Free energy of the Blume–Emery–Griffiths model on the Shastry–Sutherland lattice

The infinite Shastry–Sutherland lattice has sites A, B, C and D in each cell (x,y). The bonds are A–B, A–B(−1,0), A–C, A–C(0,−1), A–D(−1,−1), B–C, B–D, B–D(0,−1), C–D, C–D(−1,0) and their translates, where a bare letter means cell 0. Each site has a spin σ = +1, 0 or −1. The Boltzmann weight has a factor (5/4)^(σᵢσⱼ) · 2^(σᵢ²σⱼ²) for each bond and (1/2)^(σᵢ²) for each site. Z sums these weights on a box of N sites with free boundaries. Bound p = lim (ln Z)/N, which is −βf per site.

Bounds are rounded outwards (lower ones down, upper ones up). Gaps and percentages come from the printed numbers.

Give the states +, 0, − independent probabilities (7/10, 1/30, 4/15) on every site. By Gibbs–Bogoliubov, p is at least any state's entropy plus its mean log weight, here 0.7155 + 0.4694 ln(5/4) + 2.3361 ln 2 + (29/30) ln(1/2), so p ≥ 1.7694.

Order the sites by y, then x, then letter, and write the weight as a product of one factor W per site, which depends on that site and on a few earlier ones, its shield. Summing over the last site turns its W into a number R(shield), and so on backwards, so each site multiplies Z by between min R and max R. Moving a positive factor from some sites in one W to their translates in another leaves p unchanged, and can make R more even. Each site is numbered 0, and its shield 1, 2, … is the first k of its list, but always includes those before the semicolon, with which it interacts.
A: B(−1,0), C(0,−1), D(−1,−1); D(−1,0), D(0,−1), C(1,−1), D(1,−1)
B: A, D(0,−1); D(−1,0), C(1,−1), D(1,−1), C(2,−1), D(2,−1)
C: B, A, D(−1,0); D(1,−1), D(−2,0), C(1,−1), D(0,−1)
D: C, B; D(1,−1), D(−1,0), C(1,−1), D(0,−1), C(2,−1)
Shield states are listed up to reversing all spins.

With nothing moved, only the sites that interact with site 0 matter.
A: W = (5/4)^(σ₀σ₁ + σ₀σ₂ + σ₀σ₃) · 2^(−σ₀² + σ₀²σ₁² + σ₀²σ₂² + σ₀²σ₃²), so R(+++) = 7.81 + 1 + 2.05 = 10.86, R(++0) = R(+0+) = R(0++) = 3.125 + 1 + 1.280 = 5.405, R(++−) = R(+−+) = R(+−−) = 5.000 + 1 + 3.200 = 9.200, R(+00) = R(0+0) = R(00+) = 1.250 + 1 + 0.800 = 3.050, R(+0−) = R(+−0) = R(0+−) = 2×2.000 + 1 = 5.000, R(000) = 2×0.500 + 1 = 2.000.
B: W = (5/4)^(σ₀σ₁ + σ₀σ₂) · 2^(−σ₀² + σ₀²σ₁² + σ₀²σ₂²), so R(++) = 25/8 + 1 + 32/25 = 1081/200, R(+0) = R(0+) = 5/4 + 1 + 4/5 = 61/20, R(+−) = 2×2 + 1 = 5, R(00) = 2×1/2 + 1 = 2.
C: W = (5/4)^(σ₀σ₁ + σ₀σ₂ + σ₀σ₃) · 2^(−σ₀² + σ₀²σ₁² + σ₀²σ₂² + σ₀²σ₃²), so R(+++) = 7.81 + 1 + 2.05 = 10.86, R(++0) = R(+0+) = R(0++) = 3.125 + 1 + 1.280 = 5.405, R(++−) = R(+−+) = R(+−−) = 5.000 + 1 + 3.200 = 9.200, R(+00) = R(0+0) = R(00+) = 1.250 + 1 + 0.800 = 3.050, R(+0−) = R(+−0) = R(0+−) = 2×2.000 + 1 = 5.000, R(000) = 2×0.500 + 1 = 2.000.
D: W = (5/4)^(σ₀σ₁ + σ₀σ₂) · 2^(−σ₀² + σ₀²σ₁² + σ₀²σ₂²), so R(++) = 25/8 + 1 + 32/25 = 1081/200, R(+0) = R(0+) = 5/4 + 1 + 4/5 = 61/20, R(+−) = 2×2 + 1 = 5, R(00) = 2×1/2 + 1 = 2.
Hence, rounding outwards, 2.000 × 2 × 2.000 × 2 ≤ e^(4p) ≤ 10.87 × 1081/200 × 10.87 × 1081/200, and 0.693 ≤ p ≤ 2.037.

At k = 2, move factors from 1 of A to 0 of B; 2 of A to 0 of C; 3 of A to 0 of D; 1 of B to 0 of A; 2 of C to 0 of A; 1 of C to 0 of B; 3 of C to 0 of D and 1 of D to 0 of C.
A: W = (5/4)^(σ₀σ₁ + σ₀σ₂ + σ₀σ₃) · 2^(σ₀² + σ₀²σ₁² + σ₀²σ₂² + σ₀²σ₃² − σ₁² − σ₂² − σ₃²), so R(+++) = 3.906 + 0.125 + 1.024 = 5.055, R(++0) = R(+0+) = R(0++) = 3.125 + 0.250 + 1.280 = 4.655, R(++−) = R(+−+) = R(+−−) = 2.500 + 0.125 + 1.600 = 4.225, R(+00) = R(0+0) = R(00+) = 2.500 + 0.500 + 1.600 = 4.600, R(+0−) = R(+−0) = R(0+−) = 2×2.000 + 0.250 = 4.250, R(000) = 2×2.000 + 1 = 5.000.
B: W = (5/4)^(σ₀σ₁ + σ₀σ₂) · 2^(σ₀² + σ₀²σ₁² + σ₀²σ₂² − σ₁²), so R(++) = 25/4 + 1/2 + 64/25 = 931/100, R(+0) = 5/2 + 1/2 + 8/5 = 23/5, R(+−) = 2×4 + 1/2 = 17/2, R(0+) = 5 + 1 + 16/5 = 46/5, R(00) = 2×2 + 1 = 5.
C: W = (5/4)^(σ₀σ₁ + σ₀σ₂ + σ₀σ₃) · 2^(σ₀² + σ₀²σ₁² + σ₀²σ₂² + σ₀²σ₃² − σ₁² − σ₂² − σ₃²), so R(+++) = 3.906 + 0.125 + 1.024 = 5.055, R(++0) = R(+0+) = R(0++) = 3.125 + 0.250 + 1.280 = 4.655, R(++−) = R(+−+) = R(+−−) = 2.500 + 0.125 + 1.600 = 4.225, R(+00) = R(0+0) = R(00+) = 2.500 + 0.500 + 1.600 = 4.600, R(+0−) = R(+−0) = R(0+−) = 2×2.000 + 0.250 = 4.250, R(000) = 2×2.000 + 1 = 5.000.
D: W = (5/4)^(σ₀σ₁ + σ₀σ₂) · 2^(σ₀² + σ₀²σ₁² + σ₀²σ₂² − σ₁²), so R(++) = 25/4 + 1/2 + 64/25 = 931/100, R(+0) = 5/2 + 1/2 + 8/5 = 23/5, R(+−) = 2×4 + 1/2 = 17/2, R(0+) = 5 + 1 + 16/5 = 46/5, R(00) = 2×2 + 1 = 5.
Hence, rounding outwards, 4.225 × 23/5 × 4.225 × 23/5 ≤ e^(4p) ≤ 5.056 × 931/100 × 5.056 × 931/100, and 1.483 ≤ p ≤ 1.926.

Next, arbitrary moved factors are optimized for each side separately, the lower one by a local search. The upper bound is then the Markov entropy decomposition, which replaces the entropy per site by that of a site given its shield. Gaps are relative to Δ = p − 1.4067, the gain over uniformly random states, which is 0.431 at the midpoint of the best bounds.
k | shield states | p ≥ | p ≤ | gap/Δ | time
2 | 38 | 1.799 | 1.883 | 19% | 0.3 s
3 | 56 | 1.803 | 1.868 | 15% | 0.3 s
4 | 164 | 1.814 | 1.859 | 10% | 0.5 s
5 | 488 | 1.831 | 1.845 | 3.2% | 2 s
6 | 1,460 | 1.8342 | 1.8404 | 1.4% | 12 s
7 | 4,376 | 1.8356 | 1.8388 | 0.74% | 27 s

The Bethe approximation, 1.8240, lies 2.7% of Δ below the best lower bound. At k = 5, the upper bound is 2.037 with nothing moved, 1.912 with one-site factors and 1.845 with pairs, as with all factors.

The local distribution that attains the k = 7 upper bound has, uncertified, ⟨σᵢσⱼ⟩ = 0.301, ⟨σᵢ²σⱼ²⟩ = 0.943 and ⟨σᵢ²⟩ = 0.970, against 0.188, 0.934 and 0.967 in the product state. With the weight (1/2)^(σᵢ²) changed to w^(σᵢ²), the bounds on p are these.
w | product state ≥ | k = 5 ≥ | k = 5 ≤
1/5 | 0.904 | 0.966 | 0.978
1/3 | 1.379 | 1.441 | 1.455
2/5 | 1.554 | 1.615 | 1.629
1/2 | 1.769 | 1.831 | 1.845
3/5 | 1.947 | 2.008 | 2.023
2/3 | 2.050 | 2.111 | 2.126
4/5 | 2.228 | 2.290 | 2.304